He⁺ in a spherical cavity with a harmonic potential: local-energy bounds

In atomic units, H = −½∇² − 2/r + 0.03125r² acts in the 3D continuum region r < 2, with ψ = 0 at r = 2. Bound E, the lowest level with ℓ = 3, from both sides. Levels are counted within that sector.

Bounds, including intermediate ones, are rounded outwards (lower ones down, upper ones up). Gaps and shortfalls come from the printed numbers.

The term 0.03125r² is at least 0. Removing the wall at r = 2 lowers every level, to the Coulomb level n = 3 + 1 = 4, so E ≥ −2²/(2·4²) = −0.1250. A share 0.14 of the kinetic energy holds −2/r above its level n = 4, −0.125/0.14. The other 0.86 sees the empty cavity, whose lowest level exceeds 6.103, so E ≥ 0.86·6.103 − 0.125/0.14 ≥ 4.355. The tangent 2/r ≤ (13/8)/r² + 8/13 turns the empty cavity's Bessel order 7/2 into 3. That function's first positive zero exceeds 6.38, so E ≥ 6.38²/8 − 8/13 ≥ 4.472.

Put r = 2x and write the radial function as r³ f(x). On 0 < x < 1,
  Hf = [−x f″ − 8f′ − (8 − x³)f]/(8x).
The boundary condition is f(1) = 0. If f > 0 inside, E lies between the extremes of the local energy e = Hf/f (Barta). For e to stay finite, f needs f′(0) = −f(0) (the cusp) and f″(1) = −8f′(1).

For f = a₀ + a₁x + a₂x² + a₃x³ that means a₀ + a₁ = 0, a₀ + a₁ + a₂ + a₃ = 0 and 4a₁ + 9a₂ + 15a₃ = 0, so f = 3 − 3x − 2x² + 2x³ = (1 − x)(3 − 2x²). Then e = (60 + 16x + 3x² − 2x⁴)/(24 − 16x²), which is least at x = 0 and greatest at x = 1, so 2.5 ≤ E ≤ 9.625.

Degree 4 allows:
  f = (1 − x)(5 − 8x² + 4x³) = 5 − 5x − 8x² + 12x³ − 4x⁴,
  f′ = −5 − 16x + 36x² − 16x³,
  f″ = −16 + 72x − 48x²,
  8x·Hf = 184x − 296x² + 85x³ + 27x⁴ − 8x⁵ + 12x⁶ − 4x⁷,
  e = (184 − 112x − 27x² − 8x⁴ + 4x⁵)/(40 − 64x² + 32x³).
Expand both polynomials in x^j(1 − x)^(5 − j):
j | numerator | denominator | ratio
0 | 184 | 40 | 4.60
1 | 808 | 200 | 4.04
2 | 1365 | 336 | 4.06
3 | 1087 | 240 | 4.53
4 | 383 | 72 | 5.32
5 | 41 | 8 | 5.13
The denominators are positive, so f has no other zero and e is a weighted mean of the ratios. Rows 1 and 4 prove 4.04 ≤ E ≤ 5.32. Subdivision sharpens that to 4.21 ≤ E ≤ 5.16, with e least near x = 0.32.

Degree 8 does better:
  f = (1 − x)(70 − 113x² + 3x³ + 85x⁴ − 17x⁵ − 26x⁶ + 10x⁷) = 70 − 70x − 113x² + 116x³ + 82x⁴ − 102x⁵ − 9x⁶ + 36x⁷ − 10x⁸,
  f′ = −70 − 226x + 348x² + 328x³ − 510x⁴ − 54x⁵ + 252x⁶ − 80x⁷,
  f″ = −226 + 696x + 984x² − 2040x³ − 270x⁴ + 1512x⁵ − 560x⁶,
  8x·Hf = 2594x − 2576x² − 4466x³ + 5394x⁴ + 1405x⁵ − 3340x⁶ + 994x⁷ − 22x⁸ − 9x⁹ + 36x¹⁰ − 10x¹¹,
  e = (2594 + 18x − 4448x² + 946x³ + 2351x⁴ − 989x⁵ + 5x⁶ − 17x⁷ − 26x⁸ + 10x⁹)/(560 − 904x² + 24x³ + 680x⁴ − 136x⁵ − 208x⁶ + 80x⁷).
Expand both polynomials in x^j(1 − x)^(9 − j):
j | numerator | denominator | ratio
0 | 2594 | 560 | 4.6321
1 | 23364 | 5040 | 4.6357
2 | 89080 | 19256 | 4.6261
3 | 188210 | 40736 | 4.6202
4 | 242471 | 52400 | 4.6273
5 | 197380 | 42544 | 4.6394
6 | 101703 | 21928 | 4.6380
7 | 32244 | 6976 | 4.6221
8 | 5784 | 1248 | 4.6346
9 | 444 | 96 | 4.6250
Rows 3 and 5, rounded outwards, prove 4.6202 ≤ E ≤ 4.6395. Subdivision sharpens that to 4.6250 ≤ E ≤ 4.6328, with e least at x = 1.

The next level in the sector is Δ ≈ 7.11 higher. Polynomials fitted to flatten e about a numerical solution's energy, checked exactly, give:
degree | lower | upper | gap/Δ | seconds
5 | 4.36 | 4.89 | 0.075 | 0.008
7 | 4.621 | 4.641 | 0.0028 | 0.01
9 | 4.63100 | 4.63135 | 4.9e-5 | 0.02
11 | 4.6311703 | 4.6311749 | 6.5e-7 | 0.02

At E ≈ 4.631 the eigenfunction's series begins 1 − x − 1.61x² + 1.67x³ + 1.08x⁴ − 1.19x⁵, and f/70 begins 1 − x − 1.61x² + 1.66x³ + 1.17x⁴ − 1.46x⁵. The printed f of degree 8 has ⟨r⟩ ≈ 1.348, against 1.348 for the eigenfunction (both uncertified). Its bounds are 0.0011 Δ apart, while its mean energy is only 1.5e-8 Δ above E (from unrounded values). The comparison bounds fall short of the best upper bound by 0.67 Δ (free atom), 0.039 Δ (shared kinetic energy) and 0.022 Δ (inverse-square tangent).

Local-energy bounds on the same level as the outer wall moves:
outer wall's r | lower | upper
1.4 | 10.3050 | 10.3051
1.8 | 5.8835 | 5.8836
2 | 4.6311 | 4.6312
2.6 | 2.5280 | 2.5281